Is Seidl's plan optimal for three particles with a Gaussian repulsion?

On a continuous line, the unit cells from x = 0 to 12 have constant densities ρ = A 0.15, B 0.2, C 0.3, D 0.4, E 0.35, F 0.35, G 0.5, H 0.3, J 0.2, K 0.1, L 0.1, M 0.05. Pairs at distance d repel with w = exp(−d²/36). V is the least mean repulsion of any plan, a joint distribution of the 3 positions with density ρ.

Bounds on V are rounded outwards (lower ones down, upper ones up), and percentages come from the printed numbers. Numbers after “at least” are rounded down, and those after “within” up, as is the constant κ.

With ∫xρ = 15.8 and ∫x²ρ = 104.3000, the mean d² of a pair is at most (104.3000 − 249.64/3) ≈ 21.087, which would need a fixed centre of mass. As w is falling and convex in d², V ≥ 1.670.

The running totals of ρ are 0.15, 0.35, 0.65, 1.05, 1.4, 1.75, 2.25, 2.55, 2.75, 2.85, 2.95, 3. Seidl's plan puts particles where they reach t, t + 1 and t + 2, for t uniform in (0, 1), moving linearly through
t | positions | repulsion, at the unrounded positions
0 | 0, 3.88, 6.5 | 1.794
0.05 | 0.33, 4, 6.6 | 1.853
0.15 | 1, 4.29, 6.8 | 1.973
0.25 | 1.5, 4.57, 7 | 2.050
0.35 | 2, 4.86, 7.33 | 2.094
0.4 | 2.17, 5, 7.5 | 2.095
0.55 | 2.67, 5.43, 8 | 2.095
0.65 | 3, 5.71, 8.5 | 2.053
0.75 | 3.25, 6, 9 | 1.988
0.85 | 3.5, 6.2, 10 | 1.796
0.95 | 3.75, 6.4, 11 | 1.611
1 | 3.88, 6.5, 12 | 1.417
Integrating over t gives V ≤ 1.954123. The plan would be optimal if w were convex in d, but w is concave below d ≈ 4.24. The tangent at d = 6.73 stays under w down to 0, and using it on that stretch makes w convex and gives V ≥ 1.748008. The two differ because neighbours come within 2.43.

A plan on cell centres becomes a continuous one, with the same distances, when all particles slide together across their cells. This one gives V ≤ 1.896:
probability | cells | d | repulsion, rounded
0.15 | AGG | 6, 6, 0 | 0.368 + 0.368 + 1.000 = 1.736
0.1 | BFH | 4, 6, 2 | 0.641 + 0.368 + 0.895 = 1.904
0.1 | BGG | 5, 5, 0 | 0.499 + 0.499 + 1.000 = 1.998
0.05 | CEJ | 2, 6, 4 | 0.895 + 0.368 + 0.641 = 1.904
0.2 | CFH | 3, 5, 2 | 0.779 + 0.499 + 0.895 = 2.173
0.05 | CFJ | 3, 6, 3 | 0.779 + 0.368 + 0.779 = 1.926
0.05 | DDJ | 0, 5, 5 | 1.000 + 0.499 + 0.499 = 1.998
0.05 | DEJ | 1, 5, 4 | 0.973 + 0.499 + 0.641 = 2.113
0.1 | DEK | 1, 6, 5 | 0.973 + 0.368 + 0.499 = 1.840
0.1 | DEL | 1, 7, 6 | 0.973 + 0.256 + 0.368 = 1.597
0.05 | DEM | 1, 8, 7 | 0.973 + 0.169 + 0.256 = 1.398

For a lower bound, take any plan and round each coordinate up or down at random, independently and without bias, to a mesh of spacing h. That adds a variance of h²/6 on average, so if w″ ≤ κ the repulsion rises by at most κh²/6 for each pair, or κh²/2 in all. Here w″ peaks at d² = 54, and κ = 0.0248 suffices. Whatever the plan, each cell's weight goes equally to its ends, giving node occupations m. So for any potential u on the nodes, the rounded plan costs at least the mesh bound, Σmu + min(repulsion − Σu), minimized over all their configurations. For h = 1, with an optimal u rounded:
x = 0, 1, 2, 3, 4, 5, 6, 7, 8, 9, 10, 11, 12: m = 0.075, 0.175, 0.25, 0.35, 0.375, 0.35, 0.425, 0.4, 0.25, 0.15, 0.1, 0.075, 0.025; u = 0.292, 0.535, 0.809, 1.056, 1.205, 1.27, 1.248, 1.133, 0.924, 0.655, 0.402, 0.179, 0
Rounded down, Σmu is 2.9502 and the minimum is −1.0776, with particles at 2, 5 and 8.

Finer meshes, with upper bounds from sliding plans across cells of side h (the best of which stands for V in gap/V), give
h | nodes | mesh bound | κh²/2, rounded up | V ≥ | V ≤ | gap/V | time
1 | 13 | 1.872 | 0.013 | 1.859 | 1.896 | 2.0% | 0.02 s
1/2 | 25 | 1.8820 | 0.0031 | 1.8789 | 1.8878 | 0.47% | 0.02 s
1/4 | 49 | 1.88421 | 0.00078 | 1.88343 | 1.88566 | 0.12% | 0.04 s
1/8 | 97 | 1.88477 | 0.00020 | 1.88457 | 1.88514 | 0.030% | 0.2 s
1/16 | 193 | 1.884908 | 0.000049 | 1.884859 | 1.884999 | 0.0074% | 0.9 s
1/32 | 385 | 1.884942 | 0.000013 | 1.884929 | 1.884966 | 0.0020% | 6 s

In the finest mesh plan, particles can coincide, and the centre of mass has variance 0.34, against 1.1 in Seidl's. A particle's mean distance to its nearest neighbour, by its cell, is (uncertified)
cell | A | B | C | D | E | F | G | H | J | K | L | M
Seidl's plan | 3.57 | 3.07 | 2.79 | 2.69 | 2.49 | 2.63 | 2.61 | 2.50 | 2.79 | 3.40 | 4.20 | 5.05
mesh plan | 5.75 | 4.55 | 2.77 | 0.84 | 1.18 | 1.95 | 0.52 | 1.92 | 3.80 | 5.38 | 6.19 | 6.64

The best of these bounds are 1.884929 ≤ V ≤ 1.884966, so Seidl's plan is too high by at least 3.6%. Changing the range in w = exp(−d²/s), and taking the better of the mesh h = 1/16 and the bounds from Seidl's plan:
s | V ≥ | V ≤ | Seidl's plan | which is
4 | 0.2753 | 0.2754 | 0.2754 | optimal, as the tangent at d = 2.25 leaves w unchanged at all its distances
12.25 | 1.06483 | 1.06508 | 1.06865 | too high by at least 0.33%
90.25 | 2.4372 | 2.4374 | 2.4934 | too high by at least 2.2%
324 | 2.81845 | 2.81849 | 2.84332 | too high by at least 0.88%